The fourth gap of the optical superlattice −0.6 cos 6x − 2 cos 8x

An atom on the infinite line has H = −d²/dx² + V with V = −0.6 cos 6x − 2 cos 8x, of period π, in recoil units. Bound the gap between bands 4 and 5.

Bounds are rounded outwards (lower ones down, upper ones up). Percentages, and bounds on the gap for this V, come from the printed numbers.

V is even, so by Floquet theory gap n lies between the levels aₙ and bₙ that grow out of cos nx and sin nx. Here they are a₄ and b₄, of period π. Adding the amplitudes gives V ≥ v = −2.6.

a₄ is the third level among 1, cos 2x, cos 4x, …, where
V × 1 = −0.6 cos 6x − 2 cos 8x
V cos 2x = −0.3 cos 4x − cos 6x − 0.3 cos 8x − cos 10x
V cos 4x = −0.3 cos 2x − cos 4x − 0.3 cos 10x − cos 12x
Twice the mean of f(H − E)g, for f and g up to cos 4x, is the matrix

  [−2E, 0, 0]
  [0, 4 − E, −0.3]
  [0, −0.3, 15 − E]

At E = 15.009 its pivots in Gaussian elimination (exact in sign) are −30.0, −11.0 and −0.000825. As three are negative, min–max gives a₄ < 15.009. On the omitted waves H − E ≥ q² + v − E, where q ≥ 6 is the wave number. So the Schur complement is at least the matrix minus Σ uuᵀ/(q² + v − E), with u each wave's column of couplings. For the lower bound take E = 14.999:

omitted | u | denominator
cos 6x | (−0.6, −1, 0) | 36 − 2.6 − 14.999 = 18.401
cos 8x | (−2, −0.3, 0) | 64 − 2.6 − 14.999 = 46.401
cos 10x | (0, −1, −0.3) | 100 − 2.6 − 14.999 = 82.401
cos 12x | (0, 0, −1) | 144 − 2.6 − 14.999 = 126.401

The entries that change are
(1, 1): −29.998 − 0.36/18.401 − 4/46.401 ≈ −30.103769
(1, 2): 0 − 0.6/18.401 − 0.6/46.401 ≈ −0.045538
(2, 2): −10.999 − 1/18.401 − 0.09/46.401 − 1/82.401 ≈ −11.067420
(2, 3): −0.3 − 0.3/82.401 ≈ −0.303641
(3, 3): 0.001 − 0.09/82.401 − 1/126.401 ≈ −0.008004

The pivots become −30.1, −11.1 and 0.000327. As only two are negative, a₄ ≥ 14.999.

b₄ is the second level among sin 2x, sin 4x, sin 6x, …, where
V sin 2x = 0.3 sin 4x + sin 6x − 0.3 sin 8x − sin 10x
V sin 4x = 0.3 sin 2x + sin 4x − 0.3 sin 10x − sin 12x
V sin 6x = sin 2x − 0.3 sin 12x − sin 14x
Up to sin 6x the matrix is

  [4 − E, 0.3, 1]
  [0.3, 17 − E, 0]
  [1, 0, 36 − E]

At E = 17.007 its pivots are −13.0, −8.06×10⁻⁵ and 25.7. As two are negative, b₄ < 17.007. For the lower bound take E = 16.997:

omitted | u | denominator
sin 8x | (−0.3, 0, 0) | 64 − 2.6 − 16.997 = 44.403
sin 10x | (−1, −0.3, 0) | 100 − 2.6 − 16.997 = 80.403
sin 12x | (0, −1, −0.3) | 144 − 2.6 − 16.997 = 124.403
sin 14x | (0, 0, −1) | 196 − 2.6 − 16.997 = 176.403

The entries that change are
(1, 1): −12.997 − 0.09/44.403 − 1/80.403 ≈ −13.011464
(1, 2): 0.3 − 0.3/80.403 ≈ 0.296269
(2, 2): 0.003 − 0.09/80.403 − 1/124.403 ≈ −0.006158
(2, 3): 0 − 0.3/124.403 ≈ −0.002412
(3, 3): 19.003 − 0.09/124.403 − 1/176.403 ≈ 18.996608

The pivots become −13.0, 0.000588 and 18.4. As only one is negative, b₄ ≥ 16.997.

So 1.988 ≤ b₄ − a₄ ≤ 2.008. With other numbers of waves in each sector:

waves | a₄ | b₄ | uncertainty/gap | time
3 | [14.9993, 15.0082] | [16.9975, 17.0069] | 0.92% | 2 ms
4 | [14.9993, 15.0082] | [16.9975, 17.0069] | 0.92% | 2 ms
5 | [14.9993, 15.0082] | [16.9976, 17.0057] | 0.85% | 2 ms
6 | [14.9993, 15.0073] | [16.99777083, 16.99777114] | 0.40% | 3 ms
7 | [14.99952432, 14.99952460] | [16.99777083, 16.99777114] | 3.0×10⁻⁵% | 2 ms

The gap therefore lies in [1.99824623, 1.99824682]. Against b₄ ≈ 16.997771, the upper bound from three waves, 17.006892, is 0.009121 too high and the lower one, 16.997566, is 0.000205 too low. Using the smallest denominator throughout would leave it 0.015713 too low. Aronszajn's projection of V − v on the same waves leaves it 0.000177 too low.

Perturbatively, a₄ − b₄ is about twice the amplitude for scattering from wave number −4 to 4. Keeping only forward steps:
−4 → 4: −1
Twice that is about −2.00, which is 1.00 times the true value.

Changing one amplitude:

amplitude of cos 8x | a₄ − b₄
2 | [1.99, 2.00]
0 | 0, as the period shortens
−1 | [−1.000, −0.999]
−2 | [−2.00, −1.99]
−4 | [−4.00, −3.99]
−6 | [−6.00, −5.99]